A donor with three different masses

The masses along x, y and z are 1, 2.5 and 4. In effective atomic units H = ½p_x² + 0.2p_y² + 0.125p_z² − 1/r. Enclose E, the lowest level with odd parity under x → −x, odd parity under y → −y and odd parity under z → −z, in the 3D continuum.

Bounds are rounded outwards (lower ones down, upper ones up), and each ε up to which W ≥ 0 is proved is rounded down. Gaps and percentages come from the printed numbers.

Lowering every inverse mass to 0.25 leaves a Coulomb level with n = 4, so E ≥ −1/(2·0.25·4²) ≥ −0.12500. The kinetic energy contains 0.125(p_x² + p_y² + p_z²), 0.075(p_x² + p_y²) and 0.3p_x². Each can take part of the charge, as a Coulomb problem in 3, 2 and 1 dimensions with n ≥ 4, 5/2 and 1. Shares in the ratio 4 : 0.9375 : 0.6 give E ≥ −1/11.075 ≥ −0.09030. From above, the trial function r³ e^(−λr) with nℓ, abs(m) = 4f, 2 has ⟨H⟩ = 0.275λ² − 0.25λ, and λ = 0.45 gives E ≤ −0.05681.

To prove E ≥ ε, show that H − ε has no negative eigenvalue. For a share t of the kinetic energy, write H − ε = [t(p² + λ²)/2 − 1/r] + W. The bracket is diagonal in the Sturmians, which are Coulomb functions with the common exponent λ and ⟨1/r⟩ = 1. Its entries are tλn − 1, with n = radial nodes + ℓ + 1, so only the first few are negative. W is a sum of squares ‖Xψ‖². Projecting each Xψ on a few Sturmians can only lower it, and leaves a finite matrix (Bazley–Fox).

Take t = 0.25, λ = 0.75 and ε = −0.07032, so that W = 0.375p_x² + 0.075p_y² + 0.0000075. Drop the last term, which is positive. Let c₁ to c₅ be ψ's coefficients on (nℓ, abs(m)) = (4f, 2), (5f, 2), (6f, 2), (6h, 4), (6h, 2). The bracket is nonnegative on all others, and on these it gives
  −0.25c₁² − 0.0625c₂² + 0.125c₃² + 0.125c₄² + 0.125c₅².
Projected on n ≤ 5, the term in p_x² adds
  0.3536(c₁ + (5√2/44)c₂ − (1/11)c₃ − (7√15/44)c₄ + (7√5/44)c₅)²
  + 0.1918(c₂ + (√2/3)c₃ + (√30/30)c₄ − (√10/30)c₅)²
  + 0.1406(c₃)²
  + 0.1406(c₄)²
  + 0.1406(c₅)².
The term in p_y² adds
  0.07071(c₁ + (5√2/44)c₂ − (1/11)c₃ + (7√15/44)c₄ + (7√5/44)c₅)²
  + 0.03835(c₂ + (√2/3)c₃ − (√30/30)c₄ − (√10/30)c₅)²
  + 0.02813(c₃)²
  + 0.02813(c₄)²
  + 0.02813(c₅)².
The sum has the diagonal 0.174, 0.179, 0.348, 0.462, 0.350. Eliminating c₅ down to c₁ gives the pivots 0.350, 0.450, 0.345, 0.148, 0.024. With no negative pivots, E ≥ −0.07032.

Now every square is projected on n ≤ N + 1 and ℓ ≤ max ℓ + 1. The upper bound is Rayleigh–Ritz's on n ≤ N, with its own λ, and both are checked in interval arithmetic.
N | max ℓ | functions | λ | t | lower | upper | gap/binding | seconds, given λ
4 | 3 | 1 | 0.75 | 0.24 | −0.0691 | −0.0568 | 0.20 | 0.07
5 | 4 | 2 | 0.65 | 0.24 | −0.0672 | −0.0568 | 0.17 | 0.08
6 | 5 | 5 | 0.7 | 0.25 | −0.06332 | −0.06195 | 0.022 | 0.06
8 | 7 | 14 | 0.7 | 0.25 | −0.062820 | −0.06266 | 0.0025 | 0.08
10 | 9 | 30 | 0.7 | 0.24 | −0.0627782 | −0.0627613 | 2.7e-4 | 0.09
13 | 12 | 70 | 0.8 | 0.19 | −0.06277166 | −0.0627700 | 2.6e-5 | 0.07
17 | 13 | 154 | 0.8 | 0.19 | −0.062771075 | −0.062770979 | 1.5e-6 | 0.1
23 | 15 | 336 | 0.8 | 0.19 | −0.0627710392 | −0.0627710325 | 1.1e-7 | 0.3
The binding energy obeys 0.0627710325 ≤ −E ≤ 0.0627710392, and relative gaps use its lower end. The earlier lower bounds fall short of the best upper one by 99.1% (heaviest mass), 44% (split charge) and 12% (the worked projection).

At N = 13 and ε = −0.06277166, W = 0.405p_x² + 0.105p_y² + 0.03p_z² + 0.00197166. Without the term in p_x², the bound is −0.115; without p_y², the bound is −0.077; without p_z², the bound is −0.0671.

Keeping only the lowest angular momenta, at N = 13 and the same λ, with t searched afresh:
max ℓ | its weight in ψ at N = 23 (uncertified) | lower | upper
3 | 0.8855 | −0.0681 | −0.0568
5 | 0.1049 | −0.06331 | −0.06200
7 | 0.0089 | −0.062820 | −0.062691
9 | 6.8e-4 | −0.0627751 | −0.0627636

At N = 13 and λ = 0.8, a small t leaves more Sturmians with tλn < 1, and a large t makes W ≥ 0 fail sooner:
t | 1/(tλ) | W ≥ 0 is proved up to ε = | lower
0.02 | 62.5 | −0.00640 | none found
0.05 | 25.0 | −0.01600 | none found
0.1 | 12.5 | −0.03200 | −0.06277196
0.19 | 6.58 | −0.06080 | −0.06277166
0.22 | 5.68 | −0.07040 | −0.07041

The best Ritz function's moments (uncertified), with the first trial's in brackets, are ⟨1/r⟩ ≈ 0.126 (0.113), ⟨x²⟩ ≈ 45.7 (37.0), ⟨y²⟩ ≈ 25.9 (37.0), ⟨z²⟩ ≈ 19.5 (37.0), ⟨p_x²⟩ ≈ 0.0558 (0.0675), ⟨p_y²⟩ ≈ 0.0959 (0.0675) and ⟨p_z²⟩ ≈ 0.126 (0.0675).

Other levels, bounded the same way:
sector | level | lower | upper | level − E ≥ | ≤
even in x, even in y, even in z | 1 | −1.02811 | −1.02799 | −0.96534 | −0.96521
even in x, even in y, odd in z | 1 | −0.326636 | −0.326631 | −0.263865 | −0.263859
even in x, odd in y, even in z | 1 | −0.275270 | −0.275267 | −0.212499 | −0.212495

Varying the mass along z:
mass along z | binding at least | at most
1.2 | 0.043669 | 0.043671
2.8 | 0.057113 | 0.057119
4 | 0.062771 | 0.062772
5.6 | 0.067987 | 0.067989